Symmetry sectors of the spin-1/2 XXZ model on a graph of six sites and eight bonds

The bonds ⟨ij⟩ are 1–2, 1–3, 2–3, 2–4, 3–4, 4–5, 4–6, 5–6. H = Σ J [SᵢˣSⱼˣ + SᵢʸSⱼʸ + Δ SᵢᶻSⱼᶻ], in the sector whose total Sᶻ is N below its maximum. Enclose the lowest eigenvalue E₀, and find its symmetry, for
  (a) N = 3; J = 4; Δ = 1
  (b) N = 3; J = 4; Δ = 0

Bounds are rounded outwards (lower ones down, upper ones up), and the distance from E₀ to the levels of any other sector is rounded down.

(a) Split the 20 states by their signs under the site swap (2 3)(5 6), the site swap (2 3) and ↑ ↔ ↓. In a sector, the amplitudes of a few configurations fix the rest, and each row below gives Hψ at one of them.

Sector (+ + +), on ↓↓↓↑↑↑, ↓↓↑↓↑↑, ↓↓↑↑↓↑, ↓↑↑↓↓↑, ↓↑↑↑↓↓: [[4, 4, 0, 0, 0], [2, 0, 4, 0, 2], [0, 2, 2, 4, 0], [0, 0, 8, −2, 2], [0, 4, 0, 4, 0]]. Its characteristic polynomial is x⁵ − 4x⁴ − 68x³ + 240x² + 448x − 512 = (x − 8)(x + 2)(x³ + 2x² − 40x + 32). At x = −7.8 − u, x³ + 2x² − 40x + 32 is −(u³ + 21.4u² + 111.32u + 8.872), which has no zero for u ≥ 0, and at x = −7.7 it has the other sign, 2.047. The factor x + 2 vanishes at −2 and x − 8 vanishes at 8. So the lowest root lies between −7.8 and −7.7.

Sector (+ + −), on ↓↓↓↑↑↑, ↓↓↑↓↑↑, ↓↓↑↑↓↑, ↓↑↑↓↓↑, ↓↑↑↑↓↓: [[4, 4, 0, 0, 0], [2, 0, 4, 0, −2], [0, 2, 2, 0, 0], [0, 0, 0, −2, 2], [0, −4, 0, 4, 0]]. Each diagonal entry, less the sizes of the rest of its row, gives the start of a Gershgorin disc: 0, −8, 0, −4, −8. So no level is below −8.

Sector (+ − +), on ↓↓↑↑↓↑: one level, −6.

Sector (+ − −), on ↓↓↑↑↓↑: one level, −6.

Sector (− + +), on ↓↓↑↑↓↑, ↓↑↑↓↓↑: [[−2, 0], [0, −6]]. Gershgorin's discs start at −2, −6. So no level is below −6.

Sector (− + −), on ↓↓↑↑↓↑, ↓↑↑↓↓↑: [[−2, 4], [8, −6]]. Its polynomial is x² + 8x − 20 = (x − 2)(x + 10). The lowest root is −10.

Sector (− − +), on ↓↓↑↓↑↑, ↓↓↑↑↓↑: [[−4, 4], [2, −2]]. Gershgorin's discs start at −8, −4. So no level is below −8.

Sector (− − −), on ↓↓↑↓↑↑, ↓↓↑↑↓↑: [[−4, 4], [2, −2]]. Gershgorin's discs start at −8, −4. So no level is below −8.

So E₀ = −10, in sector (− + −). Every level of the other sectors is at least 2.00 higher. A bound from the fully symmetric sector alone would have been false.

(b) Split the 20 states by their signs under the site swap (2 3)(5 6), the site swap (2 3) and ↑ ↔ ↓.

Sector (+ + +), on ↓↓↓↑↑↑, ↓↓↑↓↑↑, ↓↓↑↑↓↑, ↓↑↑↓↓↑, ↓↑↑↑↓↓: [[0, 4, 0, 0, 0], [2, 2, 4, 0, 2], [0, 2, 4, 4, 0], [0, 0, 8, 2, 2], [0, 4, 0, 4, 0]]. Its polynomial is x⁵ − 8x⁴ − 44x³ + 208x² + 192x − 256 = (x − 4)(x⁴ − 4x³ − 60x² − 32x + 64). At x = −5.5 − u, x⁴ − 4x³ − 60x² − 32x + 64 is u⁴ + 26u³ + 187.5u² + 400.5u + 5.5625, and at x = −5.4 it is −32.6384. The factor x − 4 vanishes at 4. So the lowest root lies between −5.5 and −5.4.

Sector (+ + −), on ↓↓↓↑↑↑, ↓↓↑↓↑↑, ↓↓↑↑↓↑, ↓↑↑↓↓↑, ↓↑↑↑↓↓: [[0, 4, 0, 0, 0], [2, 2, 4, 0, −2], [0, 2, 4, 0, 0], [0, 0, 0, 2, 2], [0, −4, 0, 4, 0]]. Its polynomial is x⁵ − 8x⁴ − 12x³ + 144x² − 64x − 256 = (x − 4)(x − 2)(x + 4)(x² − 6x − 8). The factor x² − 6x − 8 first vanishes at 3 − √17 ≈ −1.12. The lowest root is −4.

Sector (+ − +), on ↓↓↑↑↓↑: one level, −4.

Sector (+ − −), on ↓↓↑↑↓↑: one level, −4.

Sector (− + +), on ↓↓↑↑↓↑, ↓↑↑↓↓↑: [[0, 0], [0, −2]]. Gershgorin's discs start at 0, −2. So no level is below −2.

Sector (− + −), on ↓↓↑↑↓↑, ↓↑↑↓↓↑: [[0, 4], [8, −2]]. Its polynomial is x² + 2x − 32. The lowest root is −1 − √33 ≈ −6.7446.

Sector (− − +), on ↓↓↑↓↑↑, ↓↓↑↑↓↑: [[−2, 4], [2, 0]]. Gershgorin's discs start at −6, −2. So no level is below −6.

Sector (− − −), on ↓↓↑↓↑↑, ↓↓↑↑↓↑: [[−2, 4], [2, 0]]. Gershgorin's discs start at −6, −2. So no level is below −6.

So E₀ = −1 − √33 ≈ −6.7446, in sector (− + −). Every level of the other sectors is at least 0.74 higher. A bound from the fully symmetric sector alone would have been false.